Density-matrix bounds for S-nitrosomethanethiol (CH₃SNO) as the C–S bond stretches, (8e, 8o)

The model geometry is Cs, with these bond lengths in Å: C–S 1.79; N–S 1.82; N–O 1.17; C–H1, C–H3 1.09; C–H2 1.10. Angles: N–S–C 102°, O–N–S 117°, H2–C–S 107°, H1–C–S 111°. Dihedrals: H1–C–S–N −119°, O–N–S–C 0°, N–S–C–H2 0°. From there C–S is set to r = 1.5, 1.79, 2.1, 2.6, 3, 3.6 and 4.5 Å, the pieces moving rigidly. At each point H is the Coulomb Hamiltonian of 8 electrons in the 8 natural orbitals of a ¹A′ CASSCF/6-31G solution, with 16 inner orbitals (13 a′, 3 a″) kept full. This finite model is defined by its integrals in double precision, and its lower bounds say nothing about the continuum.

Orbitals at 1.79 Å (Cs labels; main atomic weights):
1 (a′): σ(C–H2); C 2p 41%, H2 1s 32%
2 (a′): σ(C–S); S 3p 47%, C 2p 42%
3 (a′): σ(N–S); N 2p 53%, S 3p 40%
4 (a″): π(N–O); O 2p 59%, N 2p 40%
5 (a″): π*(N–O); N 2p 55%, O 2p 40%
6 (a′): σ*(N–S); S 3p 44%, N 2p 35%
7 (a′): σ*(C–S); S 3p 42%, C 2p 37%
8 (a′): σ*(C–H2); H2 1s 55%, C 2p 31%

E(r) is H's lowest singlet eigenvalue, in millihartree (mEh) from −566.197 hartree. The correlation energy will mean its depth below the restricted Hartree–Fock solution of H that is reached from Φ, the closed-shell determinant of these orbitals with most weight in that state. How do the lower bounds hold up along this path, and do MP2 or coupled cluster fall below them?

Energy bounds are rounded outwards (lower ones down, upper ones up), and MP2, CCSD and CCSD(T) energies towards E. The bounds' gaps, and the percentages that follow, come from the printed numbers.

⟨H⟩ is linear in the one- and two-electron density matrices (the moments), so its minimum under conditions that every state obeys is a lower bound, here certified in interval arithmetic. The minimizing moments are called the optimum. With annihilators a, occupations n = a†a and their total N, ⟨B†B⟩ ≥ 0 for any linear combination B of monomials aa (D), a†a† (Q) or a†a (G). For aaa (T1) or a†aa (T2), the three-electron terms cancel in ⟨B†B + BB†⟩ ≥ 0. The moments are spin-invariant, and obey the sum rules ⟨X(N − 8)⟩ = ⟨XS_z⟩ = 0 for X = 1 or a†a.

Full CI gives the trial state Ψ (¹A′), which is numerically exact, so the gaps below are the lower bounds' own slack.
r | natural occupations | weight of Φ | correlation energy | E ≤
1.5 Å | 1.99 1.98 1.95 1.90 0.10 0.05 0.02 0.01 | 0.91 | 108 | −23.027
1.79 Å | 1.98 1.97 1.94 1.89 0.11 0.05 0.03 0.02 | 0.90 | 116 | −116.614
2.1 Å | 1.98 1.95 1.93 1.89 0.11 0.06 0.05 0.02 | 0.88 | 126 | −114.163
2.6 Å | 1.98 1.94 1.89 1.80 0.20 0.11 0.06 0.02 | 0.82 | 150 | −71.529
3 Å | 1.98 1.94 1.89 1.61 0.39 0.11 0.06 0.02 | 0.73 | 177 | −45.827
3.6 Å | 1.98 1.93 1.89 1.30 0.70 0.11 0.06 0.02 | 0.59 | 224 | −29.728
4.5 Å | 1.98 1.93 1.89 1.08 0.92 0.11 0.06 0.02 | 0.49 | 272 | −25.209

Lower bounds, with each gap as a share of the correlation energy:
r | DQ | DQG | DQG+T1 | DQG+T1+T2
1.5 Å | −826 (743%) | −30.37 (6.8%) | −25.25 (2.1%) | −23.235 (0.19%)
1.79 Å | −1248 (975%) | −123.42 (5.9%) | −118.584 (1.7%) | −116.844 (0.20%)
2.1 Å | −1437 (1050%) | −120.78 (5.3%) | −116.035 (1.5%) | −114.429 (0.21%)
2.6 Å | −1541 (980%) | −78.29 (4.5%) | −73.529 (1.3%) | −71.820 (0.19%)
3 Å | −1584 (869%) | −52.50 (3.8%) | −47.700 (1.1%) | −46.082 (0.14%)
3.6 Å | −1641 (719%) | −35.55 (2.6%) | −31.064 (0.60%) | −29.902 (0.078%)
4.5 Å | −1723 (624%) | −30.10 (1.8%) | −26.094 (0.33%) | −25.334 (0.046%)
mean seconds | 0.4 | 0.7 | 1.5 | 9.4

Next is the DQG optimum, uncertified. An eigenvalue is the least value of a condition's mean square over B with coefficients of norm 1 (– if above −10⁻⁵).
r | DQG gap | largest difference from Ψ's occupations | T1 eigenvalue | T2 eigenvalue | gap closed by T1
1.5 Å | 7.343 | 0.0046 | −0.0071 | −0.013 | 70%
1.79 Å | 6.806 | 0.0044 | −0.0070 | −0.013 | 71%
2.1 Å | 6.617 | 0.0093 | −0.0075 | −0.017 | 72%
2.6 Å | 6.761 | 0.0068 | −0.0090 | −0.016 | 70%
3 Å | 6.673 | 0.0074 | −0.011 | −0.017 | 72%
3.6 Å | 5.822 | 0.020 | −0.015 | −0.023 | 77%
4.5 Å | 4.891 | 0.018 | −0.018 | −0.027 | 82%

At 1.5 Å, where the DQG gap is largest in mEh, Ψ has the leading weights |22220000⟩ 0.910, |22202000⟩ 0.047, |22020200⟩ 0.021 (digits are occupations of that point's natural orbitals, in order). The DQG optimum violates T2, for example on orbitals 3 [σ(N–S)], 4 [π(N–O)], 5 [π*(N–O)] and 6 [σ*(N–S)]. Take B₁ = a†₅↓a₆↓a₆↑ and B₂ = a†₄↑a₆↑a₃↑ (braces are anticommutators).
rounded mean of | Ψ | DQG
{B₁†, B₁} = (1−n₅↓)n₆↑n₆↓ + n₅↓(1−n₆↑)(1−n₆↓) = n₅↓ − n₅↓n₆↑ − n₅↓n₆↓ + n₆↑n₆↓ | 0.0698 | 0.0681
{B₂†, B₂} = n₃↑(1−n₄↑)n₆↑ + (1−n₃↑)n₄↑(1−n₆↑) | 0.0017 | −0.0007
{B₁†, B₂} = −[n₆↑ + (1−n₆↑)]a†₄↑a†₆↓a₅↓a₃↑ = −a†₄↑a†₆↓a₅↓a₃↑ | 0.0071 | 0.0126
The last column's −0.0007 for B₂ is already impossible, and the cross term makes it worse. For B = B₁ − 4B₂, ⟨B†B + BB†⟩ = 0.0681 − 16×0.0007 − 8×0.0126 = −0.0439, against 0.0402 in Ψ. Alone, this 2×2 block gives E ≥ −30.22, closing 2.0% of the gap.

That optimum also violates T1, for example on orbitals 3 [σ(N–S)], 4 [π(N–O)], 5 [π*(N–O)] and 6 [σ*(N–S)]. Take B₁ = a₆↓a₆↑a₄↑ and B₂ = a₆↓a₅↑a₃↑.
rounded mean of | Ψ | DQG
{B₁†, B₁} = n₄↑n₆↑n₆↓ + (1−n₄↑)(1−n₆↑)(1−n₆↓) = 1 − n₄↑ − n₆↑ − n₆↓ + n₄↑n₆↑ + n₄↑n₆↓ + n₆↑n₆↓ | 0.0697 | 0.0683
{B₂†, B₂} = n₃↑n₅↑n₆↓ + (1−n₃↑)(1−n₅↑)(1−n₆↓) | 0.0030 | 0.0015
{B₁†, B₂} = [n₆↓ + (1−n₆↓)]a†₄↑a†₆↑a₅↑a₃↑ = a†₄↑a†₆↑a₅↑a₃↑ | −0.0114 | −0.0161
In the last column the cross term's size exceeds the Cauchy–Schwarz limit √(0.0683×0.0015) = 0.0101. For B = B₁ + 3B₂, ⟨B†B + BB†⟩ = 0.0683 + 9×0.0015 − 6×0.0161 = −0.0148, against 0.0283 in Ψ. Alone, this 2×2 block gives E ≥ −30.26, closing 1.5% of the gap.

At 1.79 Å, Ψ has the leading weights |22220000⟩ 0.900, |22202000⟩ 0.048, |22020200⟩ 0.022. The DQG optimum violates T1, for example on orbitals 3 [σ(N–S)], 4 [π(N–O)], 5 [π*(N–O)] and 6 [σ*(N–S)]. Take B₁ = a₆↓a₆↑a₄↑ and B₂ = a₆↓a₅↑a₃↑.
rounded mean of | Ψ | DQG
{B₁†, B₁} = n₄↑n₆↑n₆↓ + (1−n₄↑)(1−n₆↑)(1−n₆↓) = 1 − n₄↑ − n₆↑ − n₆↓ + n₄↑n₆↑ + n₄↑n₆↓ + n₆↑n₆↓ | 0.0732 | 0.0719
{B₂†, B₂} = n₃↑n₅↑n₆↓ + (1−n₃↑)(1−n₅↑)(1−n₆↓) | 0.0033 | 0.0009
{B₁†, B₂} = [n₆↓ + (1−n₆↓)]a†₄↑a†₆↑a₅↑a₃↑ = a†₄↑a†₆↑a₅↑a₃↑ | −0.0115 | −0.0159
In the last column the cross term's size exceeds the Cauchy–Schwarz limit √(0.0719×0.0009) = 0.0080. For B = B₁ + 3B₂, ⟨B†B + BB†⟩ = 0.0719 + 9×0.0009 − 6×0.0159 = −0.0154, against 0.0339 in Ψ. Alone, this 2×2 block gives E ≥ −123.31, closing 1.6% of the gap.

That optimum also violates T2, for example on orbitals 3 [σ(N–S)], 4 [π(N–O)], 5 [π*(N–O)] and 6 [σ*(N–S)]. Take B₁ = a†₅↓a₆↓a₆↑ and B₂ = a†₄↓a₆↑a₃↓.
rounded mean of | Ψ | DQG
{B₁†, B₁} = (1−n₅↓)n₆↑n₆↓ + n₅↓(1−n₆↑)(1−n₆↓) = n₅↓ − n₅↓n₆↑ − n₅↓n₆↓ + n₆↑n₆↓ | 0.0733 | 0.0722
{B₂†, B₂} = n₃↓(1−n₄↓)n₆↑ + (1−n₃↓)n₄↓(1−n₆↑) | 0.0034 | 0.0009
{B₁†, B₂} = −[n₆↑ + (1−n₆↑)]a†₄↓a†₆↓a₅↓a₃↓ = −a†₄↓a†₆↓a₅↓a₃↓ | 0.0115 | 0.0159
In the last column the cross term's size exceeds the Cauchy–Schwarz limit √(0.0722×0.0009) = 0.0081. For B = B₁ − 3B₂, ⟨B†B + BB†⟩ = 0.0722 + 9×0.0009 − 6×0.0159 = −0.0151, against 0.0349 in Ψ. Alone, this 2×2 block gives E ≥ −123.32, closing 1.5% of the gap.

At 4.5 Å, Ψ has the leading weights |22220000⟩ 0.487, |22202000⟩ 0.415, |22020200⟩ 0.028. The DQG optimum violates T1, for example on orbitals 3 [π(N–O)], 4 [σ(C–S)], 5 [σ*(C–S)] and 6 [π*(N–O)]. Take B₁ = a₆↑a₅↑a₃↓ and B₂ = a₆↑a₄↓a₃↑.
rounded mean of | Ψ | DQG
{B₁†, B₁} = n₃↓n₅↑n₆↑ + (1−n₃↓)(1−n₅↑)(1−n₆↑) = 1 − n₃↓ − n₅↑ − n₆↑ + n₃↓n₅↑ + n₃↓n₆↑ + n₅↑n₆↑ | 0.001 | 0.004
{B₂†, B₂} = n₃↑n₄↓n₆↑ + (1−n₃↑)(1−n₄↓)(1−n₆↑) | 0.001 | −0.002
{B₁†, B₂} = [n₆↑ + (1−n₆↑)]a†₃↓a†₅↑a₄↓a₃↑ = a†₃↓a†₅↑a₄↓a₃↑ | 0.000 | 0.007
The last column's −0.002 for B₂ is already impossible, and the cross term makes it worse. For B = B₁ − B₂, ⟨B†B + BB†⟩ = 0.004 − 0.002 − 2×0.007 = −0.012, against 0.002 in Ψ. Alone, this 2×2 block, the better of two tried, gives E ≥ −30.08, closing 0.4% of the gap.

MP2, CCSD (iterated from the CISD amplitudes) and CCSD(T) are floating-point values for the same H, on the restricted Hartree–Fock solution that Φ relaxes to. A value below a lower bound is marked with the first rung that shows it. Unmarked values lie above E.
r | HOMO–LUMO gap (hartree) | MP2 | CCSD | CCSD(T)
1.5 Å | 0.70 | 13.7 | −22.48 | −22.849
1.79 Å | 0.69 | −75.8 | −116.06 | −116.427
2.1 Å | 0.62 | −68.2 | −113.42 | −113.90
2.6 Å | 0.43 | −12.9 | −70.10 | −71.13
3 Å | 0.32 | 27.4 | −43.90 | −45.760
3.6 Å | 0.22 | 62.4 | −27.6 | −31.8 < DQG+T1
4.5 Å | 0.14 | 61.0 | −23.55 | −31.5 < DQG
CCSD(T) is below this H's exact energy at 3.6 Å and 4.5 Å, at 4.5 Å by at least −25.334 − (−31.5) = 6.166 mEh (2.3% of the correlation energy).

One point's lower bound and another's upper bound enclose E(4.5 Å) − E(1.79 Å), which the trial energies put at 91.405.
conditions | at least | at most | width over that
DQG | −30.10 − (−116.614) = 86.514 | −25.209 − (−123.42) = 98.211 | 13%
DQG+T1 | −26.094 − (−116.614) = 90.52 | −25.209 − (−118.584) = 93.375 | 3.1%
DQG+T1+T2 | −25.334 − (−116.614) = 91.28 | −25.209 − (−116.844) = 91.635 | 0.39%
DQG+T1 proves that 1.79 Å is the lowest of these points in this orbital space, whereas DQG cannot rule out 2.1 Å.